Which excitation classes a density-matrix bound needs: cyclic CH₂OS, (6e, 6o)

The model geometry is Cs, with these bond lengths in Å: C–O 1.38; C–S 1.78; S–O 1.75; each C–H 1.09. Angle: H1–C–O 116°. Dihedral: H1–C–O–S −109°. H is the Coulomb Hamiltonian of 6 electrons in the 6 natural orbitals of a ¹A′ CASSCF/cc-pVDZ solution, with 13 inner orbitals (10 a′, 3 a″) kept full. This finite model is defined by its integrals in double precision, and its lower bounds say nothing about the continuum.

Orbitals (Cs labels; main atomic weights):
1 (a′): σ(C–H); H 1s 43%, C 2s 35%
2 (a″): σ(C–H); C 2p 55%, H 1s 44%
3 (a′): σ(C–S); S 3p 56%, C 2p 39%
4 (a′): σ*(C–S); C 2p 39%, S 3p 39%
5 (a′): σ*(C–H); H 1s 53%, C 2s 24%
6 (a″): σ*(C–H); H 1s 52%, C 2p 37%

The determinant Φ with occupations |222000⟩ lies at −511.3449 hartree. E is H's lowest singlet eigenvalue, in millihartree (mEh) from there, and −E will be called the correlation energy. If operators are sorted by whether each index is filled or empty in Φ, which classes tighten the lower bound?

Energy bounds are rounded outwards (lower ones down, upper ones up). The gaps and percentages that follow come from the printed numbers.

⟨H⟩ is linear in the one- and two-electron density matrices (the moments), so its minimum under conditions that every state obeys is a lower bound, here certified in interval arithmetic. The minimizing moments are called the optimum. With annihilators a, occupations n = a†a and their total N, ⟨B†B⟩ ≥ 0 for any linear combination B of monomials aa (D), a†a† (Q) or a†a (G). For aaa (T1) or a†aa (T2), the three-electron terms cancel in ⟨B†B + BB†⟩ ≥ 0. The moments are spin-invariant, and obey the sum rules ⟨X(N − 6)⟩ = ⟨XS_z⟩ = 0 for X = 1 or a†a.

Full CI (95 ¹A′ functions) gives a state Ψ with the leading weights |222000⟩ 0.963, |220200⟩ 0.015, |112011⟩ 0.0068, |202002⟩ 0.0039, |022020⟩ 0.0030, |211101⟩ 0.0024 and occupations 1.982, 1.978, 1.964, 0.037, 0.020, 0.019. Ψ proves E ≤ −61.8018 and is numerically exact, so a lower bound's gap to that is its own slack. DQG gives E ≥ −66.45 in 0.08 s, a gap of 4.6482 mEh, or 7.5% of the correlation energy.

Write o for an annihilator on the filled orbitals 1, 2 and 3, and v for one on the empty 4, 5 and 6. The column Φ has ⟨B†B⟩, or ⟨B†B + BB†⟩, in Φ for a monomial B on distinct spin orbitals. Moments are uncertified. Barring one class of monomials from the B of DQG gives:
class | monomials | Φ | E ≥ without it | factor on the gap
oo (D) | C(6,2) = 15 | 1 | −68.04 | ×1.34
ov (D) | 6×6 = 36 | 0 | −66.79 | ×1.07
vv (D) | C(6,2) = 15 | 0 | −68.04 | ×1.34
o†o† (Q) | C(6,2) = 15 | 0 | −68.37 | ×1.41
o†v† (Q) | 6×6 = 36 | 0 | −66.65 | ×1.04
v†v† (Q) | C(6,2) = 15 | 1 | −68.36 | ×1.41
o†o (G) | 6×6 = 36 | 0 | −71.93 | ×2.18
o†v (G) | 6×6 = 36 | 0 | −235.9 | ×37.5
v†o (G) | 6×6 = 36 | 1 | −235.2 | ×37.3
v†v (G) | 6×6 = 36 | 0 | −71.90 | ×2.17

Without vv, the optimum violates D, for example on orbitals 3 [σ(C–S)], 4 [σ*(C–S)] and 6 [σ*(C–H)]. Take B₁ = a₃↓a₃↑, B₂ = a₄↓a₄↑ and B₃ = a₆↓a₆↑.
rounded mean of | Ψ | optimum
B₁†B₁ = n₃↑n₃↓ | 0.9793 | 0.9788
B₂†B₂ = n₄↑n₄↓ | 0.0159 | 0.0175
B₃†B₃ = n₆↑n₆↓ | 0.0046 | 0.0039
B₁†B₂ = a†₃↑a†₃↓a₄↓a₄↑ | −0.1226 | −0.1302
B₁†B₃ = a†₃↑a†₃↓a₆↓a₆↑ | −0.0038 | −0.0258
B₂†B₃ = a†₄↑a†₄↓a₆↓a₆↑ | 0.0013 | −0.0038
For B = B₁ + 5B₂ + 4B₃, the last column gives ⟨B†B⟩ = 0.9788 + 25×0.0175 + 16×0.0039 − 10×0.1302 − 8×0.0258 − 40×0.0038 = −0.1817, against 0.2460 in Ψ.

Without o†o†, the optimum violates Q, for example on orbitals 1 [σ(C–H)], 3 [σ(C–S)] and 4 [σ*(C–S)]. Take B₁ = a†₄↑a†₄↓, B₂ = a†₃↑a†₃↓ and B₃ = a†₁↑a†₁↓.
rounded mean of | Ψ | optimum
B₁†B₁ = (1−n₄↑)(1−n₄↓) = 1 − n₄↑ − n₄↓ + n₄↑n₄↓ | 0.979 | 0.978
B₂†B₂ = (1−n₃↑)(1−n₃↓) = 1 − n₃↑ − n₃↓ + n₃↑n₃↓ | 0.016 | 0.015
B₃†B₃ = (1−n₁↑)(1−n₁↓) = 1 − n₁↑ − n₁↓ + n₁↑n₁↓ | 0.004 | 0.002
B₁†B₂ = a₄↓a₄↑a†₃↑a†₃↓ = a†₃↑a†₃↓a₄↓a₄↑ | −0.123 | −0.130
B₁†B₃ = a₄↓a₄↑a†₁↑a†₁↓ = a†₁↑a†₁↓a₄↓a₄↑ | −0.015 | −0.047
B₂†B₃ = a₃↓a₃↑a†₁↑a†₁↓ = a†₁↑a†₁↓a₃↓a₃↑ | 0.002 | −0.003
For B = B₁ + 4B₂ + 4B₃, the last column gives ⟨B†B⟩ = 0.978 + 16×0.015 + 16×0.002 − 8×0.130 − 8×0.047 − 32×0.003 = −0.262, against 0.259 in Ψ.

Without o†v, the optimum violates G, for example on orbitals 1, 2 [σ(C–H)], 3 [σ(C–S)], 4 [σ*(C–S)] and 5, 6 [σ*(C–H)]. Take B₁ = a†₆↑a₂↑, B₂ = a†₄↑a₃↑ and B₃ = a†₁↑a₅↑.
rounded mean of | Ψ | optimum
B₁†B₁ = n₂↑(1−n₆↑) = n₂↑ − n₂↑n₆↑ | 0.987 | 0.954
B₂†B₂ = n₃↑(1−n₄↑) = n₃↑ − n₃↑n₄↑ | 0.981 | 0.954
B₃†B₃ = (1−n₁↑)n₅↑ = n₅↑ − n₁↑n₅↑ | 0.007 | 0.046
B₁†B₂ = a†₂↑a₆↑a†₄↑a₃↑ = −a†₂↑a†₄↑a₆↑a₃↑ | −0.007 | −0.001
B₁†B₃ = a†₂↑a₆↑a†₁↑a₅↑ = a†₁↑a†₂↑a₆↑a₅↑ | −0.014 | −0.205
B₂†B₃ = a†₃↑a₄↑a†₁↑a₅↑ = −a†₁↑a†₃↑a₅↑a₄↑ | 0.014 | 0.208
For B = B₁ − B₂ + 4B₃, the last column gives ⟨B†B⟩ = 0.954 + 0.954 + 16×0.046 + 2×0.001 − 8×0.205 − 8×0.208 = −0.658, against 1.870 in Ψ.

Now add one three-index class to DQG. An eigenvalue is the least value of a condition's mean square over B with coefficients of norm 1, here at the DQG optimum (– if above −10⁻⁵).
class | monomials | Φ | eigenvalue | E ≥ | gap closed
ooo (T1) | C(6,3) = 20 | 1 | – | −66.45 | 0%
oov (T1) | C(6,2)×6 = 90 | 0 | −0.0022 | −64.11 | 50%
ovv (T1) | 6×C(6,2) = 90 | 0 | −0.0022 | −64.40 | 44%
vvv (T1) | C(6,3) = 20 | 1 | – | −66.45 | 0%
o†oo (T2) | 6×C(6,2) = 90 | 0 | −0.0010 | −66.40 | 1.1%
o†ov (T2) | 6×6×6 = 216 | 0 | −0.0025 | −64.01 | 52%
o†vv (T2) | 6×C(6,2) = 90 | 1 | – | −66.45 | 0%
v†oo (T2) | 6×C(6,2) = 90 | 1 | – | −66.45 | 0%
v†ov (T2) | 6×6×6 = 216 | 0 | −0.0030 | −64.10 | 51%
v†vv (T2) | 6×C(6,2) = 90 | 0 | −0.0012 | −66.40 | 1.1%

Within o†ov, the DQG optimum violates T2, for example on orbitals 1, 2 [σ(C–H)] and 6 [σ*(C–H)]. Take B₁ = a†₂↓a₆↑a₁↑ and B₂ = a†₁↓a₆↑a₂↑ (braces are anticommutators).
rounded mean of | Ψ | DQG
{B₁†, B₁} = n₁↑(1−n₂↓)n₆↑ + (1−n₁↑)n₂↓(1−n₆↑) = n₂↓ − n₁↑n₂↓ + n₁↑n₆↑ − n₂↓n₆↑ | 0.0086 | 0.0103
{B₂†, B₂} = (1−n₁↓)n₂↑n₆↑ + n₁↓(1−n₂↑)(1−n₆↑) | 0.0025 | 0.0013
{B₁†, B₂} = −[n₆↑ + (1−n₆↑)]a†₁↑a†₁↓a₂↓a₂↑ = −a†₁↑a†₁↓a₂↓a₂↑ | −0.0039 | −0.0046
In the last column the cross term's size exceeds the Cauchy–Schwarz limit √(0.0103×0.0013) = 0.0037. For B = B₁ + 2B₂, ⟨B†B + BB†⟩ = 0.0103 + 4×0.0013 − 4×0.0046 = −0.0029, against 0.0030 in Ψ. Alone, this 2×2 block gives E ≥ −66.43, closing 0.4% of the gap.

Two classes in the same B also bring their cross terms. The best six of the 21 pairs within T1 or T2:
pair | their separate shares | E ≥ | gap closed
o†vv with v†ov | 0% and 51% | −63.157 | 71%
oov with vvv | 50% and 0% | −63.209 | 70%
ovv with ooo | 44% and 0% | −63.220 | 69%
o†ov with v†oo | 52% and 0% | −63.259 | 69%
o†ov with v†ov | 52% and 51% | −63.262 | 69%
o†oo with v†ov | 1.1% and 51% | −63.350 | 67%

Across o†vv and v†ov, the DQG optimum violates T2, for example on orbitals 1 [σ(C–H)], 3 [σ(C–S)], 4 [σ*(C–S)] and 5 [σ*(C–H)]. Take B₁ = a†₁↓a₅↑a₄↑ and B₂ = a†₄↓a₄↑a₃↑.
rounded mean of | Ψ | DQG
{B₁†, B₁} = (1−n₁↓)n₄↑n₅↑ + n₁↓(1−n₄↑)(1−n₅↑) = n₁↓ − n₁↓n₄↑ − n₁↓n₅↑ + n₄↑n₅↑ | 0.9690 | 0.9730
{B₂†, B₂} = n₃↑n₄↑(1−n₄↓) + (1−n₃↑)(1−n₄↑)n₄↓ | 0.0008 | −0.0001
{B₁†, B₂} = [n₄↑ + (1−n₄↑)]a†₄↓a†₅↑a₃↑a₁↓ = a†₄↓a†₅↑a₃↑a₁↓ | 0.0110 | 0.0208
The last column's −0.0001 for B₂ is already impossible, and the cross term makes it worse. For B = B₁ − 28B₂, ⟨B†B + BB†⟩ = 0.9730 − 784×0.0001 − 56×0.0208 = −0.2702, against 0.9802 in Ψ. Alone, this 2×2 block gives E ≥ −66.34, closing 2.4% of the gap.

Across oov and vvv, the DQG optimum violates T1, for example on orbitals 2 [σ(C–H)] and 5, 6 [σ*(C–H)]. Take B₁ = a₆↑a₅↓a₅↑ and B₂ = a₆↑a₂↓a₂↑.
rounded mean of | Ψ | DQG
{B₁†, B₁} = n₅↑n₅↓n₆↑ + (1−n₅↑)(1−n₅↓)(1−n₆↑) = 1 − n₅↑ − n₅↓ − n₆↑ + n₅↑n₅↓ + n₅↑n₆↑ + n₅↓n₆↑ | 0.9795 | 0.9821
{B₂†, B₂} = n₂↑n₂↓n₆↑ + (1−n₂↑)(1−n₂↓)(1−n₆↑) | 0.0024 | 0.0017
{B₁†, B₂} = [n₆↑ + (1−n₆↑)]a†₅↑a†₅↓a₂↓a₂↑ = a†₅↑a†₅↓a₂↓a₂↑ | −0.0403 | −0.0485
In the last column the cross term's size exceeds the Cauchy–Schwarz limit √(0.9821×0.0017) = 0.0409. For B = B₁ + 16B₂, ⟨B†B + BB†⟩ = 0.9821 + 256×0.0017 − 32×0.0485 = −0.1347, against 0.3043 in Ψ. Alone, this 2×2 block gives E ≥ −66.43, closing 0.4% of the gap.

From the best pair, classes are added according to the eigenvalue that they expose at the last optimum.
added | eigenvalue | spin-adapted operators | E ≥ | gap over −E | DQG gap closed | seconds
o†vv, v†ov | −0.0036 | 117 | −63.157 | 2.2% | 71% | 0.1
o†oo | −0.0011 | 153 | −62.654 | 1.4% | 82% | 0.1
o†ov | −0.0011 | 234 | −62.221 | 0.68% | 91% | 0.3
v†oo | −0.00014 | 270 | −62.059 | 0.42% | 94% | 0.4
v†vv | −0.00011 | 306 | −61.9143 | 0.18% | 98% | 0.4
ooo, oov, ovv, vvv | not calculated | 396 | −61.9129 | 0.18% | 98% | 0.5

With 30% of the operators, o†vv and v†ov bring 73% of what all of T1 and T2 bring.